Certified bond orders and charges of a C₁₁H₁₁ cation with one heptagon in the Pariser–Parr–Pople model

The neutral parent is C₁₁H₁₁, with the SMILES [CH2]C1=CC(=C)C=C([CH2])C([CH2])=C1. Its 11 carbons, numbered in that order, have one π orbital each, and the 11 bonds are 1–2–3–4–5, 6–7–8, 9–10, 2–11, 4–6, 7–9 and 9–11. The Hamiltonian is H = −t Σ hᵢⱼ + U Σ nᵢ↑nᵢ↓ + Σ Vᵢⱼ(nᵢ − 1)(nⱼ − 1), where hᵢⱼ = Σσ (c†ᵢσ cⱼσ + h.c.) hops along a bond. Here t = 2.4 eV and U = 11.26 eV. The geometry is idealized as flat, with bonds of 1.4 Å, regular rings and radial bonds from the rings. The last sum has each pair of atoms once. At r Å apart, Vᵢⱼ is Ohno's form U/√(1 + (Ur/14.4)²) rounded to 0.01 eV, which at the shortest distances gives 7.59 eV at 1.40 Å, 5.35 eV at 2.37 Å and 5.09 eV at 2.523 Å.

Consider the lowest state of this finite lattice model with 10 π electrons and total spin S = Sᶻ = 0, or the equal mixture if there are several. We bound its expectation values of 12 local operators X, such as h₇₈, n₂, n₁↑n₁↓ and S₇·S₈. A bond's order is ⟨hᵢⱼ⟩/2.

Bounds are rounded outwards (lower ones down, upper ones up, after a tiny safety margin that can shift even round values). Ratios and percentages come from the printed numbers.

The Hückel levels are −5.443, −4.036, −3.783, −1.794, 0 (three times), 2.141, 2.873, 4.938 and 5.104 eV, so 10 free electrons leave an open shell, with two in the three orbitals at 0 eV. A Lanczos vector of spin 0 over 213,444 determinants shows that the lowest singlet has ⟨H⟩ ≤ −23.7384 eV, against −22.6428 eV for the best determinant found, a correlation energy of 1.0956 eV. So that singlet's ⟨X⟩ lies between the least and greatest values over all moments that obey its ceiling on ⟨H⟩, make ⟨A†B⟩ a positive semidefinite matrix, and have ⟨A†Z⟩ = 0 for Z = Σnᵢ − 10 and the total Sᶻ and S⁺. They are also invariant under spin rotations and the symmetry (1↔5, 2↔4, 6↔11, 7↔9, 8↔10). A and B run over 1, cᵢσ, nᵢ, nᵢ↑nᵢ↓, cᵢ↑cᵢ↓ and the spins Sᵢ and the families below, together with adjoints, spin-rotated images and i ↔ j.

level | added | moments | ⟨H⟩ ≥ | room under the ceiling | room/correlation energy | seconds for all X
1 | nᵢ↓cᵢ↑ on the 11 atoms | 302 | −28.7590 | 5.0206 | 458% | 4.6
2 | c†ᵢσ cⱼσ′ and cᵢσ cⱼσ′ on the 11 bonds | 658 | −26.2834 | 2.5450 | 232% | 22
3 | Sᶻᵢcⱼ↑ + S⁻ᵢcⱼ↓ on the 11 bonds; nᵢcⱼ↑ on the 11 bonds | 1391 | −25.2486 | 1.5102 | 138% | 120
4 | stationarity conditions, ⟨[H, A†B]⟩ = 0, true of any eigenstate, for A and B of the form cᵢ↑ or nᵢ↓cᵢ↑ | 1491 | −25.2475 | 1.5091 | 138% | 140

Each end of each interval on ⟨X⟩ has its own verified certificate.

X | level 1 | level 2 | level 3 | level 4 | symmetry-averaged trial state
h₁₂ | [−0.28, 1.97] | [0.21, 1.84] | [0.400, 1.777] | [0.400, 1.736] | 1.116
h₂₃ | [−0.36, 1.42] | [0.13, 1.42] | [0.295, 1.385] | [0.297, 1.383] | 1.095
h₂,₁₁ | [−0.42, 1.88] | [0.12, 1.69] | [0.252, 1.578] | [0.255, 1.565] | 0.978
h₇₈ | [−0.20, 2.00] | [0.28, 1.91] | [0.498, 1.837] | [0.498, 1.819] | 1.335
h₇₉ | [−1.02, 1.93] | [−0.48, 1.69] | [−0.165, 1.531] | [−0.164, 1.530] | 0.664
h₇₈ − h₇₉ | [−1.77, 2.52] | [−1.13, 2.03] | [−0.798, 1.743] | [−0.797, 1.740] | 0.671
n₂ | [0.32, 1.67] | [0.48, 1.49] | [0.583, 1.392] | [0.755, 1.205] | 1.014
n₃ | [0.00, 1.93] | [0.11, 1.72] | [0.226, 1.567] | [0.382, 1.412] | 0.669
n₁↑n₁↓ | [−0.01, 0.53] | [−0.01, 0.33] | [−0.001, 0.259] | [0.000, 0.206] | 0.050
n₂↑n₂↓ | [−0.01, 0.71] | [0.00, 0.56] | [0.030, 0.483] | [0.064, 0.384] | 0.230
S₇·S₈ | [−0.71, 0.71] | [−0.60, 0.16] | [−0.516, 0.041] | [−0.511, 0.039] | −0.272
S₇·S₉ | [−0.70, 0.70] | [−0.52, 0.26] | [−0.391, 0.131] | [−0.390, 0.131] | −0.062

No level proves that bond 7–8 has a higher order than 7–9, that atom 2 has a negative π charge or that atom 3 has a positive π charge, as in the trial state. Subtracting level 4's intervals of h₇₈ and h₇₉ would give [−1.032, 1.983], 1.19 times as wide as bounding the difference itself. Stationarity narrows the intervals by 0.1% for h₇₉ up to 44% for n₂.

A worse trial state raises the ceiling. At level 3 the interval for h₇₉ then grows like this:

ceiling raised by | room | interval | width/√room
0 | 1.5102 | [−0.165, 1.531] | 1.4
2 | 3.5102 | [−0.731, 1.816] | 1.4
5 | 6.5102 | [−1.244, 1.982] | 1.3
20 | 21.5102 | [−2.001, 2.001] | 0.86

From the first row to the third, the width goes as the room to the power 0.44, near the ½ expected if the least energy at fixed ⟨X⟩ is quadratic in ⟨X⟩.